Frustrating spins 1 on a 9-site fragment of the simple cubic lattice

All 9 sites have spin s = 1. H = Σ J Sᵢ·Sⱼ over 11 bonds:
J = 1 on 1–6, 3–6, 5–6, 6–7, 6–9
J = −1 on 2–3, 3–4, 3–8
J = x on 2–5, 4–7, 8–9
As x rises from 0, bound the first point x* at which the ground state's total spin changes.

Bounds are rounded outwards (lower ones down, upper ones up), and the intercepts and slopes of the states' lines are rounded up. Percentages come from the printed bounds.

Write H = A + xB. For x ≤ 0, Lieb–Mattis applies to the sublattices {1…5,7,8,9} and {6}, of spins 8×1 = 8 and 1, so S = 7. Let E be the lowest energy with S = 7, and F that of the other 9 sectors. Certified diagonalization (0.4 s) gives, at x = 0:
S | multiplets | energy ≥ | slope ⟨B⟩ ≤
3 | 672 | −7.602 | −2.344
4 | 468 | −7.910 | −1.400
5 | 258 | −8.240 | −0.212
6 | 111 | −8.583 | 1.222
7 | 36 | −8.933 | 2.906
8 | 8 | −3.943 | 2.915
9 | 1 | 1.999 | 3.001
The 3 sectors left out have energy ≥ −7.331.

Split B into solvable pieces:
  S₂·S₅ ≥ −1×(1 + 1) = −2; likewise S₄·S₇ and S₈·S₉
So B ≥ −3×2 = −6. By Weyl, F ≥ −8.583 − 6x while E's state at x = 0 gives E ≤ −8.932 + 2.906x, so x* ≥ 0.349/8.906 ≥ 0.0391.

E and F are concave, so they lie above their chords and below their states' lines ⟨A⟩ + x⟨B⟩. The spin holds while one of E's lines is under F's chords, and has changed once one of F's lines is under E's chords. A coarse scan first finds the spin changed at x = 0.5, so start there.
x = 0.5: E ≥ −7.492 with line −8.919 + 2.857x, and F ≥ −9.125 (S = 2) with line −7.119 − 4.01x.
  −8.932 + 2.906x minus F's chord is −0.349 at 0 and 1.646 at 0.5, so x* ≥ 0.5×0.349/1.995 ≥ 0.087.
  S = 6's line from x = 0, −8.582 + 1.222x, minus E's chord is 0.351 at 0 and −0.479 at 0.5, so x* ≤ 0.5×0.351/0.83 ≤ 0.22.
x = 0.15: E ≥ −8.499 with line −8.932 + 2.894x, and F ≥ −8.413 (S = 6) with line −8.572 + 1.067x.
  [0, 0.15] is safe: at worst, at 0.15, −8.497 < −8.413.
  −8.932 + 2.894x minus F's chord is −0.0849 at 0.15 and 1.64 at 0.5, so x* ≥ 0.15 + 0.35×0.0849/1.7249 ≥ 0.167.
  −8.572 + 1.067x minus E's chord is 0.08705 at 0.15 and −0.5465 at 0.5, so x* ≤ 0.15 + 0.35×0.08705/0.63355 ≤ 0.199.
x = 0.21: E ≥ −8.325 with line −8.931 + 2.889x, and F ≥ −8.35 (S = 6) with line −8.565 + 1.027x.
  −8.932 + 2.894x minus F's chord is −0.0849 at 0.15 and 0.02574 at 0.21, so x* ≥ 0.15 + 0.06×0.0849/0.11064 ≥ 0.1960.
  −8.565 + 1.027x minus E's chord is 0.08805 at 0.15 and −0.02433 at 0.21, so x* ≤ 0.15 + 0.06×0.08805/0.11238 ≤ 0.1971.
x = 0.1965: E ≥ −8.3637 with line −8.9313 + 2.8894x, and F ≥ −8.3636 (S = 6) with line −8.5668 + 1.0347x.
  −8.9313 + 2.8894x minus F's chord is −0.08489 at 0.15 and 0.0000671 at 0.1965, so x* ≥ 0.15 + 0.0465×0.08489/0.0849571 ≥ 0.1964.
  −8.5668 + 1.0347x minus E's chord is 0.00021855 at 0.1965 and −0.024513 at 0.21, so x* ≤ 0.1965 + 0.0135×0.00021855/0.02473155 ≤ 0.1967.

So 0.1964 ≤ x* ≤ 0.1967. The width is 0.15% of the lower end, and Weyl's bound reached 20% of that end. To first order in x, S = 6 would cross at (−8.583 + 8.933)/(2.906 − 1.222) ≈ 0.208. Classical spins start to cant near 0.200. Further diagonalization finds a ground state with S = 6 at x = 0.198; S = 2 at x = 0.5; S = 1 at x = 1, 1.5, 2, 3, 5 and 10.